Temple's inequality for two electrons on a graph of seven sites and eleven bonds

The bonds ⟨ij⟩ are 1–2, 2–3, 2–4, 2–5, 3–4, 3–5, 3–6, 4–5, 4–6, 5–6, 6–7. An up and a down electron hop with amplitude −t, and have energy U on the same site and V on bonded sites. Enclose the lowest eigenvalue E₀ for
  (a) t = 1; U = 12; V = −1
  (b) t = 2; U = 2; V = 1

Bounds on energies and overlaps are rounded outwards (lower ones down, upper ones up). Percentages come from the rounded numbers as printed.

(a) Let ψ depend on the particles' sites, in the order named. No off-diagonal element is positive, so by Perron–Frobenius some ground state is nonnegative and has every symmetry. Up to the site permutations (3 4 5), (3 4) and (1 7)(2 6), and exchanging the electrons, the amplitudes (with their weights) are ψ₁ on [1,1] (2), ψ₂ on [1,2] (4), ψ₃ on [1,3] (12), ψ₄ on [1,6] (4), ψ₅ on [1,7] (2), ψ₆ on [2,2] (2), ψ₇ on [2,3] (12), ψ₈ on [2,6] (2), ψ₉ on [3,3] (3), ψ₁₀ on [3,4] (6). The weight w counts the configurations that share an amplitude. H is symmetric for the squared norm Σ wψ², and ⟨H⟩ = Σ wψ(Hψ)/Σ wψ². On the amplitudes, H acts as
  (Hψ)₁ = 12ψ₁ − 2ψ₂
  (Hψ)₂ = −ψ₁ − ψ₂ − 3ψ₃ − ψ₆
  (Hψ)₃ = −ψ₂ − 2ψ₃ − ψ₄ − ψ₇
  (Hψ)₄ = −3ψ₃ − ψ₅ − ψ₈
  (Hψ)₅ = −2ψ₄
  (Hψ)₆ = −2ψ₂ + 12ψ₆ − 6ψ₇
  (Hψ)₇ = −ψ₃ − ψ₆ − 3ψ₇ − ψ₈ − ψ₉ − 2ψ₁₀
  (Hψ)₈ = −2ψ₄ − 6ψ₇
  (Hψ)₉ = −4ψ₇ + 12ψ₉ − 4ψ₁₀
  (Hψ)₁₀ = −4ψ₇ − 2ψ₉ − 3ψ₁₀

Delete row and column 7. What is left maps (1, 5, 4, 4, 2, 1, 2, 1, 2) to (2, −19, −17, −16, −8, 2, −8, 4, −8), so none of its levels is below the smallest entry-by-entry ratio of the second vector to the first (Barta). By interlacing, the second level of these equations is at least β = −17/4. Then ⟨(H − E₀)(H − β)⟩ ≥ 0 gives E₀ ≥ ⟨H⟩ − σ²/(β − ⟨H⟩), for a state of variance σ² with ⟨H⟩ < β (Temple), while E₀ ≤ ⟨H⟩.

ψ = (0, 1, 1, 1, 0, 1, 3, 3, 1, 4) has Hψ = (−2, −5, −7, −6, −2, −8, −23, −20, −16, −26), and
  ⟨ψ|ψ⟩ = 4 + 12 + 4 + 2 + 108 + 18 + 3 + 96 = 247
  ⟨ψ|Hψ⟩ = −20 − 84 − 24 − 16 − 828 − 120 − 48 − 624 = −1764
  ⟨Hψ|Hψ⟩ = 8 + 100 + 588 + 144 + 8 + 128 + 6348 + 800 + 768 + 4056 = 12948
So ⟨H⟩ = −1764/247 ≤ −7.1417 and σ² = 12948/247 − (1764/247)² ≈ 1.4172. In terms of the three sums, Temple's bound is (β⟨ψ|Hψ⟩ − ⟨Hψ|Hψ⟩)/(β⟨ψ|ψ⟩ − ⟨ψ|Hψ⟩), so E₀ ≥ [−(17/4)·(−1764) − 12948]/[−(17/4)·247 + 1764] ≥ −7.6318.

ψ = (0, 2, 3, 3, 1, 4, 11, 10, 5, 13) has Hψ = (−4, −15, −22, −20, −6, −22, −81, −72, −36, −93), and
  ⟨ψ|ψ⟩ = 16 + 108 + 36 + 2 + 32 + 1452 + 200 + 75 + 1014 = 2935
  ⟨ψ|Hψ⟩ = −120 − 792 − 240 − 12 − 176 − 10692 − 1440 − 540 − 7254 = −21266
  ⟨Hψ|Hψ⟩ = 32 + 900 + 5808 + 1600 + 72 + 968 + 78732 + 10368 + 3888 + 51894 = 154262
So ⟨H⟩ = −21266/2935 ≤ −7.2456 and σ² = 154262/2935 − (21266/2935)² ≈ 0.0599. Then E₀ ≥ [−(17/4)·(−21266) − 154262]/[−(17/4)·2935 + 21266] ≥ −7.2657. This state's squared overlap with the ground state is at least (β − ⟨H⟩)/(β − E₀) (Eckart), and so by the lower bound at least 0.993.

Hence −7.2657 ≤ E₀ ≤ −7.2456, a gap of 0.32% of the trial energy's depth below the best unsymmetrized configuration (at −1). Numerically (uncertified) E₀ ≈ −7.2498, so the lower bound has 79% of the slack.

(b) Now
  (Hψ)₁ = 2ψ₁ − 4ψ₂
  (Hψ)₂ = −2ψ₁ + ψ₂ − 6ψ₃ − 2ψ₆
  (Hψ)₃ = −2ψ₂ − 4ψ₃ − 2ψ₄ − 2ψ₇
  (Hψ)₄ = −6ψ₃ − 2ψ₅ − 2ψ₈
  (Hψ)₅ = −4ψ₄
  (Hψ)₆ = −4ψ₂ + 2ψ₆ − 12ψ₇
  (Hψ)₇ = −2ψ₃ − 2ψ₆ − 3ψ₇ − 2ψ₈ − 2ψ₉ − 4ψ₁₀
  (Hψ)₈ = −4ψ₄ − 12ψ₇
  (Hψ)₉ = −8ψ₇ + 2ψ₉ − 8ψ₁₀
  (Hψ)₁₀ = −8ψ₇ − 4ψ₉ − 3ψ₁₀

Delete row and column 7. What is left maps (1, 2, 2, 2, 1, 1, 1, 1, 1) to (−6, −14, −16, −16, −8, −6, −8, −6, −7), so β = −8.

ψ = (0, 1, 1, 1, 0, 2, 3, 3, 3, 3) has Hψ = (−4, −9, −14, −12, −4, −36, −39, −40, −42, −45), and
  ⟨ψ|ψ⟩ = 4 + 12 + 4 + 8 + 108 + 18 + 27 + 54 = 235
  ⟨ψ|Hψ⟩ = −36 − 168 − 48 − 144 − 1404 − 240 − 378 − 810 = −3228
  ⟨Hψ|Hψ⟩ = 32 + 324 + 2352 + 576 + 32 + 2592 + 18252 + 3200 + 5292 + 12150 = 44802
So ⟨H⟩ = −3228/235 ≤ −13.7361 and σ² = 44802/235 − (3228/235)² ≈ 1.9644. Then E₀ ≥ [−8·(−3228) − 44802]/[−8·235 + 3228] = −9489/674 ≥ −14.0787.

ψ = (1, 3, 4, 4, 1, 11, 14, 13, 15, 16) has Hψ = (−10, −45, −58, −52, −16, −158, −192, −184, −210, −220), and
  ⟨ψ|ψ⟩ = 2 + 36 + 192 + 64 + 2 + 242 + 2352 + 338 + 675 + 1536 = 5439
  ⟨ψ|Hψ⟩ = −20 − 540 − 2784 − 832 − 32 − 3476 − 32256 − 4784 − 9450 − 21120 = −75294
  ⟨Hψ|Hψ⟩ = 200 + 8100 + 40368 + 10816 + 512 + 49928 + 442368 + 67712 + 132300 + 290400 = 1042704
So ⟨H⟩ = −75294/5439 ≤ −13.8433 and σ² = 1042704/5439 − (75294/5439)² ≈ 0.0703. Then E₀ ≥ [−8·(−75294) − 1042704]/[−8·5439 + 75294] ≥ −13.8554. This state's squared overlap with the ground state is at least 0.997.

Hence −13.8554 ≤ E₀ ≤ −13.8433, a gap of 0.087% of the trial energy's depth below the best unsymmetrized configuration (at 0). Numerically E₀ ≈ −13.8484, so the lower bound has 58% of the slack.